Sums of squares for the gap of a 6-state chain with a matrix-product ground state

On an infinite chain with the states |0⟩, |1⟩, |2⟩, |3⟩, |4⟩, |5⟩, Ω has amplitudes ⋯A(s₁)A(s₂)⋯, where
A(0) = [[0,0,1], [0,0,0], [0,0,0]]
A(1) = [[0,0,0], [0,0,1], [1,0,0]]
A(2) = [[0,0,0], [0,0,0], [0,1,0]]
A(3) = [[0,0,0], [0,1,0], [0,0,0]]
A(4) = [[0,0,1], [−1,0,0], [0,0,0]]
A(5) = [[0,1,0], [0,0,0], [−1,0,0]]
In H = Σhᵢ, each h projects 2 adjacent sites on the kernel of their density matrix in Ω. Bound the bulk gap Δ.

All bounds are rounded outwards (lower ones down, upper ones up). The factor after “at least” comes from the printed bounds, and is rounded down.

The entries of A(s₁)A(s₂) give the 2-site states that occur in Ω:
(1,1): |01⟩ − |05⟩ + |41⟩ − |45⟩ − |54⟩
(1,2): |02⟩ + |42⟩ + |53⟩
(1,3): |51⟩
(2,1): |11⟩ − |15⟩ − |34⟩
(2,2): |12⟩ + |33⟩ − |45⟩
(2,3): |31⟩ − |40⟩ − |44⟩
(3,1): −|24⟩
(3,2): |15⟩ + |23⟩ − |55⟩
(3,3): |10⟩ + |14⟩ + |21⟩ − |50⟩ − |54⟩
They span 9 of 36 dimensions. Products of length 2 span all 3×3 matrices and 3 sites have exactly 9 zero-energy states. So on any longer stretch those differ only by their end indices, and Ω is the infinite chain's only one. The range of h, split into the parts P that it does not mix, is the orthogonal complement, spanned by these orthogonal vectors (squared norms in brackets):
P₁: φ₁ = |00⟩ (1); φ₂ = |03⟩ (1); φ₃ = |04⟩ (1); φ₄ = |13⟩ (1); φ₅ = |20⟩ (1); φ₆ = |22⟩ (1); φ₇ = |25⟩ (1); φ₈ = |30⟩ (1); φ₉ = |32⟩ (1); φ₁₀ = |35⟩ (1); φ₁₁ = |43⟩ (1); φ₁₂ = |52⟩ (1)
P₂: φ₁₃ = |01⟩ + |05⟩ (2); φ₁₄ = |10⟩ − |14⟩ (2); φ₁₅ = |12⟩ − |33⟩ (2); φ₁₆ = |21⟩ + |50⟩ (2); φ₁₇ = |10⟩ + |14⟩ − |21⟩ + |50⟩ (4); φ₁₈ = |01⟩ − |05⟩ − 2|41⟩ (6); φ₁₉ = 2|01⟩ − 2|05⟩ + |10⟩ + |12⟩ + |14⟩ + |21⟩ + |33⟩ + 2|41⟩ + 2|45⟩ − |50⟩ + 4|54⟩ (38); φ₂₀ = 8|01⟩ − 8|05⟩ − 15|10⟩ + 42|12⟩ − 15|14⟩ − 15|21⟩ + 42|33⟩ + 8|41⟩ + 84|45⟩ + 15|50⟩ − 60|54⟩ (15276)
P₃: φ₂₁ = |02⟩ − |42⟩ (2); φ₂₂ = |02⟩ + |42⟩ − 2|53⟩ (6)
P₄: φ₂₃ = |11⟩ + |34⟩ (2); φ₂₄ = |23⟩ + |55⟩ (2); φ₂₅ = |11⟩ + 2|15⟩ − |23⟩ − |34⟩ + |55⟩ (8)
P₅: φ₂₆ = |31⟩ + |40⟩ (2); φ₂₇ = |31⟩ − |40⟩ + 2|44⟩ (6)

The transfer map E(X) = ΣA(s)XA(s)ᵀ is [[0,1,2], [1,1,1], [2,1,0]] on X₁₁,X₂₂,X₃₃ and [[0,0,−1], [0,0,1], [−1,0,0]] on X₁₂,X₂₃,X₃₁ (likewise transposed). From (x + 2)(x + 1)²x³(x − 1)²(x − 3) = 0 its top eigenvalue is λ = 3, with left eigenvector L = diag(1, 1, 1) and right R = diag(1, 1, 1). The next in modulus is −2, so the correlation length is 2.47.

Upper bound. Superpose, with phases zˣ = e^(ikx), the states in which site x has B in place of A, where B(0) = 4e₁₃, B(1) = 3e₂₃, B(2) = 0, B(3) = 0, B(4) = 4e₁₃ + e₂₁, B(5) = 2e₁₂ in matrix units eᵢⱼ. A term of H feels only the copies with B under it, and each φ with N ≠ 0 contributes:
φ | N = ⟨φ|BA + zAB⟩ | tr(N†LNR)/‖φ‖²
φ₁₅ | 3e₂₂ | 9/2
φ₁₆ | −ze₃₃ | 1/2
φ₁₇ | ze₃₃ | 1/4
φ₁₉ | (8+4z)e₁₁ + (5−4z)e₂₂ − ze₃₃ | 61/19 + (12/19) cos k
φ₂₀ | (−120−60z)e₁₁ + (210−168z)e₂₂ + 15ze₃₃ | 30183/5092 − (4680/1273) cos k
φ₂₂ | 4e₁₂ | 8/3
φ₂₃ | (3+z)e₂₁ | 5 + 3 cos k
φ₂₄ | −2ze₃₂ | 2
φ₂₅ | (−3−z)e₂₁ + 2ze₃₂ | 7/4 + (3/4) cos k
φ₂₆ | (1−z)e₂₃ | 1 − cos k
φ₂₇ | (1−z)e₂₃ | 1/3 − (1/3) cos k
The sum 7273/268 − (505/804) cos k, over λ²tr(LR) = 27, is the energy per site: 5581/5427 at k = π. Less their component 4/3 along Ω, copies 0,1,2,3 sites apart overlap by 10/3, −2, 40/27, −80/81, and the Fourier sum of all overlaps is the squared norm per site, 146/9. So Δ ≤ 0.0634. The single mode Σₓe^(ikx)(Oₓ − ⟨O⟩)Ω with O = |4⟩⟨0| and k = π gives 0.656. Optimizing B on 1, 2 sites (45, 270 parameters, 0.2 s) gives Δ ≤ 0.0617, 0.0548 at k = π.

Lower bounds. Let εₘ be the least nonzero level of m consecutive terms with open ends. Terms more than 1 apart commute, so their products are ≥ 0, and ‖h‖ ≤ 1. Squaring the block and adding its translates, as Knabe did, then gives Δ ≥ (mεₘ − 1)/(m − 1), which no length below makes positive. More flexibly, a semidefinite program makes Σᵢⱼhᵢhⱼ/(m − |i − j|) − γΣhᵢ/m + Y⊗1 − 1⊗Y ≥ 0 on the block, where Y acts on the excited states of m − 1 terms, within each class of strings that they connect. Over all translates Y cancels and only distant products are missing, so H² ≥ γH and Δ ≥ γ.
m | largest matrix | εₘ ≥ | unknowns in Y | γ | seconds
2 | 63 | 0.1942 | 60 | fails (≈ −0.38) | 0.2
3 | 399 | 0.1585 | 4069 | fails (≈ −0.0098) | 37

So Δ ≤ 0.0548, and none of these lower bounds is positive. The level ε₃ exceeds Δ by a factor of at least 2.8. A ring of 5 sites has gap 0.160 (uncertified), but these bounds are for the infinite chain.